The Ising ferromagnet in a field on a three-dimensional net with coordination 4, 5 and 6, from its Lee–Yang zeros

The infinite net has sites A, B, C and D in each cell (r₁,r₂,r₃). The bonds are A–A(0,1,0), A–B, A–B(−1,0,0), A–D, A–D(0,0,−1), B–B(0,1,0), B–C, C–C(0,1,0), C–D, C–D(1,0,0) and their translates, where a bare letter means cell 0. Relative to all spins up, each bond of unlike spins has weight u = e^(−2βJ) = 3/5, and each down spin z = e^(−2βh) = 1/3. Bound p = lim (ln Z)/N per site.

Bounds are rounded outwards (lower ones down, upper ones up), and the table's gaps come from the printed numbers.

By Lee and Yang all zeros lie at z = e^(iθ), so p is the mean of g(x) = ½ ln(4/9 + (1/3)x) over x = 2 − 2cos θ in [0, 4], and g's derivatives alternate in sign. The cluster expansion p = Σ bₖzᵏ gives cₖ = ⟨cos kθ⟩ = −k bₖ, and then ⟨x⟩ = 2 − 2c₁, ⟨x²⟩ = 6 − 8c₁ + 2c₂, and so on.

A cell has one site of coordination 4, two sites of coordination 5 and one site of coordination 6, ten bonds, no triangles and five four-rings. Expanding the density of down spins on Weitz's tree of self-avoiding walks gives, per cell of four sites:
4b₁ = u⁴ + 2u⁵ + u⁶, so c₁ ≈ −0.08294
4b₂ = 2u⁷ + (9/2)u⁸ − 5u¹⁰ − 2u¹¹ − (3/2)u¹², so c₂ ≈ −0.04541
4b₃ = u⁹ + 8u¹⁰ + 10u¹¹ − (23/3)u¹² − 26u¹³ − 15u¹⁴ + (26/3)u¹⁵ + 12u¹⁶ + 7u¹⁷ + (10/3)u¹⁸, so c₃ ≈ −0.03098
4b₄ = 12u¹² + 32u¹³ + 12u¹⁴ − 70u¹⁵ − (499/4)u¹⁶ − 32u¹⁷ + 117u¹⁸ + 128u¹⁹ + (89/2)u²⁰ − 32u²¹ − 53u²² − 26u²³ − (35/4)u²⁴, so c₄ ≈ −0.02346
4b₅ = 13u¹⁴ + 70u¹⁵ + 109u¹⁶ − 88u¹⁷ − 474u¹⁸ − 480u¹⁹ + (941/5)u²⁰ + 955u²¹ + 900u²² − 64u²³ − 821u²⁴ − (3588/5)u²⁵ − 180u²⁶ + 226u²⁷ + 240u²⁸ + 99u²⁹ + (126/5)u³⁰, so c₅ ≈ −0.01865
4b₆ = 17u¹⁶ + 124u¹⁷ + (721/2)u¹⁸ + 186u¹⁹ − 1207u²⁰ − (7660/3)u²¹ − 1054u²² + 3234u²³ + (12913/2)u²⁴ + 4104u²⁵ − 3724u²⁶ − 9370u²⁷ − (12277/2)u²⁸ + 2108u²⁹ + (18814/3)u³⁰ + 3964u³¹ + 182u³² − (4244/3)u³³ − (2175/2)u³⁴ − 382u³⁵ − 77u³⁶, so c₆ ≈ −0.01560
The next cₖ are about −0.0135, −0.0120, −0.0108.

For k = 0, 1, …, the moments mₖ = ⟨xᵏ⟩ begin 1, 33842/15625, then about 6.57274, 22.0054, 77.1957, 278.295. The means of (4 − x)xᵏ begin 28658/15625, then about 2.09082, 4.28555, 10.8259, 30.4876. These means, and the rules and series below, use the unrounded cₖ.

A Gauss, Radau or Lobatto rule replaces the spectrum by a few weighted nodes with the same moments up to order K, fixing none, one or both ends of x's range as nodes. The others are the roots of a polynomial that is orthogonal under the weight which vanishes at those ends. The rule integrates a Hermite interpolant of g, whose remainder has one sign, so rules with a node at 0 give lower bounds and the others upper bounds.
K = 1: Lobatto gives 0.4585 g(0) + 0.5415 g(4) ≈ −0.1859 + 0.1558, so p ≥ −0.031.
   Gauss gives g(2.166), so p ≤ 0.077.
K = 2: Radau gives 0.2863 g(0) + 0.71372 g(3.0347) ≈ −0.11608 + 0.13407, so p ≥ 0.017.
   Radau gives 0.6413 g(1.140) + 0.3587 g(4) ≈ −0.0619 + 0.1032, so p ≤ 0.042.
K = 3: Lobatto gives 0.20351 g(0) + 0.52303 g(2.0497) + 0.27346 g(4) ≈ −0.08252 + 0.03142 + 0.07867, so p ≥ 0.0275.
   Gauss, from the roots of x² − 4.1291x + 2.3704, gives 0.4632 g(0.6891) + 0.5368 g(3.440) ≈ −0.0913 + 0.1247, so p ≤ 0.0334.
K = 4: Radau, from the roots of x² − 5.058x + 5.190, gives 0.15553 g(0) + 0.40852 g(1.431) + 0.43595 g(3.627) ≈ −0.0631 − 0.0167 + 0.1096, so p ≥ 0.0298.
   Radau, from the roots of x² − 3.1231x + 1.2237, gives 0.3581 g(0.4594) + 0.4238 g(2.664) + 0.21814 g(4) ≈ −0.0922 + 0.0608 + 0.0628, so p ≤ 0.0314.

Gaps are relative to the last row's midpoint, p ≈ 0.0306.
K | p ≥ | p ≤ | gap/p
5 | 0.03042 | 0.03085 | 1.4%
6 | 0.03058 | 0.03071 | 0.42%
7 | 0.030627 | 0.030663 | 0.12%
8 | 0.030640 | 0.030651 | 0.036%
9 | 0.0306440 | 0.0306473 | 0.011%
These rules and 9 exact moments took 8 s. Up to K = 1 the lower rules don't beat the trivial p ≥ 0. The cluster expansion begins with about 0.02765 + 0.002523 + 0.0003825 + 7.241×10⁻⁵ ≈ 0.03063. Over a range of z, until the bounds grow wide, K = 8 gives:
z | p ≥ | p ≤
1/10 | 0.008532 | 0.008533
1/4 | 0.022343 | 0.022345
1/3 | 0.030640 | 0.030651
1/2 | 0.04878 | 0.04917
3/4 | 0.075 | 0.089

The magnetization is M = ⟨(8/9)/(4/9 + (1/3)x)⟩. That function's derivatives have the opposite signs, so the K = 9 rules swap sides and give 0.931495 ≤ M ≤ 0.931557. Using only |cₖ| ≤ 1 beyond order 9 would leave a gap of 4.9×10⁻⁶ in p, 1.5 times the one in the row K = 9.